A lower bound from overlapping impurity models for a C₁₂H₁₂ non-Kekulé diradical with one square in the Hubbard model

The molecule is C₁₂H₁₂, with the SMILES [CH2]C=C1C=C(C([CH2])=C)C1=CC=C. Its 12 carbons, numbered in that order, have one π orbital each, and the 12 bonds are 1–2–…–7, 9–10–11–12, 3–9, 5–9 and 6–8. The Hamiltonian is H = −t Σ hᵢⱼ + U Σ nᵢ↑nᵢ↓, where hᵢⱼ = Σσ (c†ᵢσ cⱼσ + h.c.) hops along a bond. Here t = 1 and U = 4, so energies are in units of t.

We bound E₀, the lowest energy of this finite lattice model with 12 π electrons, by writing H as small impurity models plus free electrons.

Bounds are rounded outwards (lower ones down, upper ones up). Gaps and their percentages come from the printed numbers.

The Hückel levels are ±2.430, ±1.640, ±1.485, ±1, ±0.447 and 0 (twice), so 12 free electrons leave an open shell, with two in the two orbitals at 0. The best determinant found, with Sᶻ = 1, gives −5.438 and a Lanczos vector of spin 1 over 853,776 determinants gives E₀ ≤ −6.505. The difference, 1.067, serves as the correlation energy.

Let P be the spin-summed density matrix of free electrons at a temperature τ. For τ = 1, the best of seven tried for single atoms, the chemical potential is 0.00 and the occupations, each rounded from its full value, are 1.84, 1.68, 1.63, 1.46, 1.22, 1.00 (×2), 0.78, 0.54, 0.37, 0.32 and 0.16. In P, atom i is tied to just one other orbital, its bath fᵢ ∝ Σ Pᵢⱼcⱼ over j ≠ i. Since 4n↑n↓ = 2(n − 1)² + 2(n − 1), we take from H, for each atom, the two-orbital piece 2(nᵢ − 1)² − vΣσ(c†ᵢσfᵢσ + h.c.), with fᵢ normalized. What remains has no interaction, and the lowest energies of all the parts add up to a lower bound, although the fᵢ overlap. A piece's lowest energy is 1 − √(1 + 4v²). Below, fᵢ is row i of 100P, rounded and without its smallest entries, for the first of the equivalent atoms; v is tuned; and the slack is the piece's mean in the symmetry-averaged trial state less its bound.

atoms | fᵢ ∝ | v | energy ≥ | slack
1 | 43c₂ − 3c₄ − 2c₉ | 0.43 | −0.3190 | 0.060
2 | 43c₁ + 39c₃ − 5c₅ − 2c₁₀ | 0.71 | −0.7368 | 0.104
3 | 39c₂ + 37c₄ + 34c₉ − 4c₆ − 2c₁₁ | 0.65 | −0.6402 | 0.203
4 | 37c₃ + 37c₅ − 5c₁₀ − 3c₁ − 2c₇ − 2c₈ | 0.52 | −0.4428 | 0.141
5 | 37c₄ + 36c₆ + 34c₉ − 5c₂ − 2c₁₁ | 0.62 | −0.5930 | 0.203
6 | 41c₇ + 41c₈ + 36c₅ − 4c₃ − 2c₁₀ | 0.96 | −1.1649 | 0.161
7, 8 | 41c₆ − 2c₄ − 2c₉ | 0.38 | −0.2561 | 0.107
9 | 39c₁₀ + 34c₃ + 34c₅ − 3c₁₂ − 2c₁ − 2c₇ − 2c₈ | 0.68 | −0.6881 | 0.171
10 | 40c₁₁ + 39c₉ − 5c₄ − 2c₂ − 2c₆ | 0.57 | −0.5165 | 0.132
11 | 43c₁₂ + 40c₁₀ − 2c₃ − 2c₅ | 0.76 | −0.8195 | 0.116
12 | 43c₁₁ − 3c₉ | 0.39 | −0.2683 | 0.051

The 12 pieces add up to at least −6.7013. H's one-body matrix less theirs has eigenvalues e = ±0.649, ±0.098, ±0.064, ±0.006, ±0.002 and 0 (twice), and the remainder is Σ e(n − 1) over those orbitals. With 12 electrons Σ e(n − 1) is at least −1.638, so E₀ ≥ −1.638 − 6.7013 = −8.3393. The 12 pieces' slacks add up to 1.556, which is 85% of the 1.8343 between this and the upper bound.

With P unrounded, τ sets how far the baths reach. A piece can also be a bond with its baths (orthogonalized to it and each other), any one-body terms and tuned shares of U. Each bound is found and verified in about 0.4 s for atoms and 2.0 s for bonds, and gaps are shares of the correlation energy.

τ | neighbours' share of Σ Pᵢⱼ², i ≠ j | E₀ ≥ from 12 atoms | gap | E₀ ≥ from 12 bonds | gap
0.1 | 88% | −9.139 | 247% | −7.652 | 107%
0.2 | 91% | −8.945 | 229% | −7.585 | 101%
0.3 | 94% | −8.742 | 210% | −7.481 | 91%
0.5 | 97% | −8.465 | 184% | −7.280 | 73%
0.7 | 98% | −8.349 | 173% | −7.144 | 60%
1 | 99% | −8.333 | 171% | −7.057 | 52%
2 | 99.9% | −8.440 | 181% | −7.175 | 63%

Without baths, the bounds and gaps are −14.005 (703%) for atoms, −11.084 (429%) for bonds, −8.694 (205%) for triples and −7.401 (84%) for connected sets of four. At best, −7.057 ≤ E₀ ≤ −6.505. At other U, the best of those temperatures give:

U | best determinant | E₀ ≤ | τ | E₀ ≥ from atoms | gap | τ | E₀ ≥ from bonds | gap
0.5 | −12.622 | −12.674 | 0.1 | −12.983 | 594% | 0.1 | −12.774 | 192%
1 | −11.258 | −11.462 | 0.2 | −12.109 | 317% | 0.3 | −11.687 | 110%
2 | −8.709 | −9.387 | 0.5 | −10.646 | 186% | 0.7 | −9.814 | 63%
8 | −2.923 | −3.785 | 2 | −5.404 | 188% | 2 | −4.237 | 52%